Kerr modes with pair creation on an infinite decorated chain of three sites per cell

The a are boson annihilation operators, with no limit on the numbers n = a†a. H is the sum of h over all shifts of the site numbers by multiples of 3. Enclose the ground-state energy per cell, e₀, for
  (a) h = 2a₁†a₁ − 8a₂†a₂ + 2a₃†a₃ + a₁†²a₁² + a₂†²a₂² + a₃†²a₃² − (3a₁ + 4a₂ + 8a₃ + 3a₁a₃ + 4a₁a₄ + 4a₂a₃ + 4a₂a₅ + 4a₃a₅ + h.c.)
  (b) h = a₁†a₁ + 6a₂†a₂ + 6a₃†a₃ + a₁†²a₁² + 2a₂†²a₂² + a₃†²a₃² − (3a₁ + 8a₂ + 8a₃ + 4a₁a₃ + 4a₁a₄ + 6a₂a₃ + 4a₂a₅ + 6a₃a₅ + h.c.)
  (c) h = a₁†a₁ − 2a₂†a₂ + 4a₃†a₃ + a₁†²a₁² + a₂†²a₂² + a₃†²a₃² − (2a₁ + 2a₂ + 4a₃ + a₁a₃ + 2a₁a₄ + 2a₂a₃ + 6a₂a₅ + 2a₃a₅ + h.c.)
  (d) h = −4a₁†a₁ + 4a₂†a₂ + a₁†²a₁² + a₂†²a₂² + a₃†²a₃² − (6a₁ + 6a₂ + 4a₃ + a₁a₃ + 3a₁a₄ + a₂a₃ + 3a₂a₅ + 3a₃a₅ + h.c.)

(a) With |A|² = A†A, put each term that changes the n's into a square:
  3|a₁ − a₃†|² = 3 + 3a₁†a₁ + 3a₃†a₃ − (3a₁a₃ + h.c.)
  4|a₁ − a₄†|² = 4 + 4a₁†a₁ + 4a₄†a₄ − (4a₁a₄ + h.c.)
  (1/5)|4a₂ − 5a₃†|² = 5 + (16/5)a₂†a₂ + 5a₃†a₃ − (4a₂a₃ + h.c.)
  4|a₂ − a₅†|² = 4 + 4a₂†a₂ + 4a₅†a₅ − (4a₂a₅ + h.c.)
  (1/3)|4a₃ − 3a₅†|² = 3 + (16/3)a₃†a₃ + 3a₅†a₅ − (4a₃a₅ + h.c.)
  (3/2)|−2 + a₁|² = 6 + (3/2)a₁†a₁ − (3a₁ + h.c.)
  (4/3)|−3 + a₂|² = 12 + (4/3)a₂†a₂ − (4a₂ + h.c.)
  (8/3)|−3 + a₃|² = 24 + (8/3)a₃†a₃ − (8a₃ + h.c.)
Since a†²a² = n(n − 1), what is left, up to shifts, is −61 and a function of each whole number n:
  n₁(n₁ − 1) − (21/2)n₁ ≥ −33, at n₁ = 6
  n₂(n₂ − 1) − (353/15)n₂ ≥ −752/5, at n₂ = 12
  n₃(n₃ − 1) − 14n₃ ≥ −56, at n₃ = 7
The squares are nonnegative, so adding all this gives e₀ ≥ −1502/5 = −300.4.

For an upper bound, take coherent states with α = (2.5, 3.5, 2.5) in every cell, which replace each a and a† by its α. Then ⟨h⟩ = 2·6.25 − 8·12.25 + 2·6.25 + 39.0625 + 150.0625 + 39.0625 − 6·2.5 − 8·3.5 − 16·2.5 − 6·6.25 − 8·6.25 − 8·8.75 − 8·12.25 − 8·8.75 = −253.3125.

Hence −300.4 ≤ e₀ ≤ −253.3125, a gap of 19% of the trial energy's depth below the vacuum (at 0).

(b) Take
  4|a₁ − a₃†|² = 4 + 4a₁†a₁ + 4a₃†a₃ − (4a₁a₃ + h.c.)
  4|a₁ − a₄†|² = 4 + 4a₁†a₁ + 4a₄†a₄ − (4a₁a₄ + h.c.)
  (3/10)|5a₂ − 4a₃†|² = 24/5 + (15/2)a₂†a₂ + (24/5)a₃†a₃ − (6a₂a₃ + h.c.)
  4|a₂ − a₅†|² = 4 + 4a₂†a₂ + 4a₅†a₅ − (4a₂a₅ + h.c.)
  6|a₃ − a₅†|² = 6 + 6a₃†a₃ + 6a₅†a₅ − (6a₃a₅ + h.c.)
  |−3 + a₁|² = 9 + a₁†a₁ − (3a₁ + h.c.)
  4|−2 + a₂|² = 16 + 4a₂†a₂ − (8a₂ + h.c.)
  (4/5)|−5 + 2a₃|² = 20 + (16/5)a₃†a₃ − (8a₃ + h.c.)
What is left, up to shifts, is −339/5 and
  n₁(n₁ − 1) − 12n₁ ≥ −42, at n₁ = 6
  2n₂(n₂ − 1) − (39/2)n₂ ≥ −115/2, at n₂ = 5
  n₃(n₃ − 1) − 12n₃ ≥ −42, at n₃ = 6
So e₀ ≥ −2093/10 = −209.3.

For an upper bound, take coherent states with α = (2.5, 2, 2.5) in every cell. Then ⟨h⟩ = 6.25 + 6·4 + 6·6.25 + 39.0625 + 2·16 + 39.0625 − 6·2.5 − 16·2 − 16·2.5 − 8·6.25 − 8·6.25 − 12·5 − 8·4 − 12·5 = −161.125.

Hence −209.3 ≤ e₀ ≤ −161.125, a gap of 30% of the trial energy's depth below the vacuum (at 0).

(c) Take
  |a₁ − a₃†|² = 1 + a₁†a₁ + a₃†a₃ − (a₁a₃ + h.c.)
  2|a₁ − a₄†|² = 2 + 2a₁†a₁ + 2a₄†a₄ − (2a₁a₄ + h.c.)
  (1/3)|2a₂ − 3a₃†|² = 3 + (4/3)a₂†a₂ + 3a₃†a₃ − (2a₂a₃ + h.c.)
  6|a₂ − a₅†|² = 6 + 6a₂†a₂ + 6a₅†a₅ − (6a₂a₅ + h.c.)
  |2a₃ − a₅†|² = 1 + 4a₃†a₃ + a₅†a₅ − (2a₃a₅ + h.c.)
  |−2 + a₁|² = 4 + a₁†a₁ − (2a₁ + h.c.)
  (2/3)|−3 + a₂|² = 6 + (2/3)a₂†a₂ − (2a₂ + h.c.)
  2|−2 + a₃|² = 8 + 2a₃†a₃ − (4a₃ + h.c.)
What is left, up to shifts, is −31 and
  n₁(n₁ − 1) − 5n₁ ≥ −9, at n₁ = 3
  n₂(n₂ − 1) − 17n₂ ≥ −81, at n₂ = 9
  n₃(n₃ − 1) − 6n₃ ≥ −12, at n₃ = 3
So e₀ ≥ −133.

For an upper bound, take coherent states with α = (1.6, 3, 1.8) in every cell. Then ⟨h⟩ = 2.56 − 2·9 + 4·3.24 + 6.5536 + 81 + 10.4976 − 4·1.6 − 4·3 − 8·1.8 − 2·2.88 − 4·2.56 − 4·5.4 − 12·9 − 4·5.4 = −104.4288.

Hence −133 ≤ e₀ ≤ −104.4288, a gap of 27% of the trial energy's depth below the vacuum (at 0).

(d) Take
  |a₁ − a₃†|² = 1 + a₁†a₁ + a₃†a₃ − (a₁a₃ + h.c.)
  3|a₁ − a₄†|² = 3 + 3a₁†a₁ + 3a₄†a₄ − (3a₁a₄ + h.c.)
  |a₂ − a₃†|² = 1 + a₂†a₂ + a₃†a₃ − (a₂a₃ + h.c.)
  3|a₂ − a₅†|² = 3 + 3a₂†a₂ + 3a₅†a₅ − (3a₂a₅ + h.c.)
  (1/4)|4a₃ − 3a₅†|² = 9/4 + 4a₃†a₃ + (9/4)a₅†a₅ − (3a₃a₅ + h.c.)
  (3/5)|−5 + 2a₁|² = 15 + (12/5)a₁†a₁ − (6a₁ + h.c.)
  3|−2 + a₂|² = 12 + 3a₂†a₂ − (6a₂ + h.c.)
  2|−2 + a₃|² = 8 + 2a₃†a₃ − (4a₃ + h.c.)
What is left, up to shifts, is −181/4 and
  n₁(n₁ − 1) − (67/5)n₁ ≥ −259/5, at n₁ = 7
  n₂(n₂ − 1) − (33/4)n₂ ≥ −85/4, at n₂ = 5
  n₃(n₃ − 1) − 8n₃ ≥ −20, at n₃ = 4
So e₀ ≥ −1383/10 = −138.3.

For an upper bound, take coherent states with α = (2.5, 2, 2) in every cell. Then ⟨h⟩ = −4·6.25 + 4·4 + 39.0625 + 16 + 16 − 12·2.5 − 12·2 − 8·2 − 2·5 − 6·6.25 − 2·4 − 6·4 − 6·4 = −111.4375.

Hence −138.3 ≤ e₀ ≤ −111.4375, a gap of 24% of the trial energy's depth below the vacuum (at 0).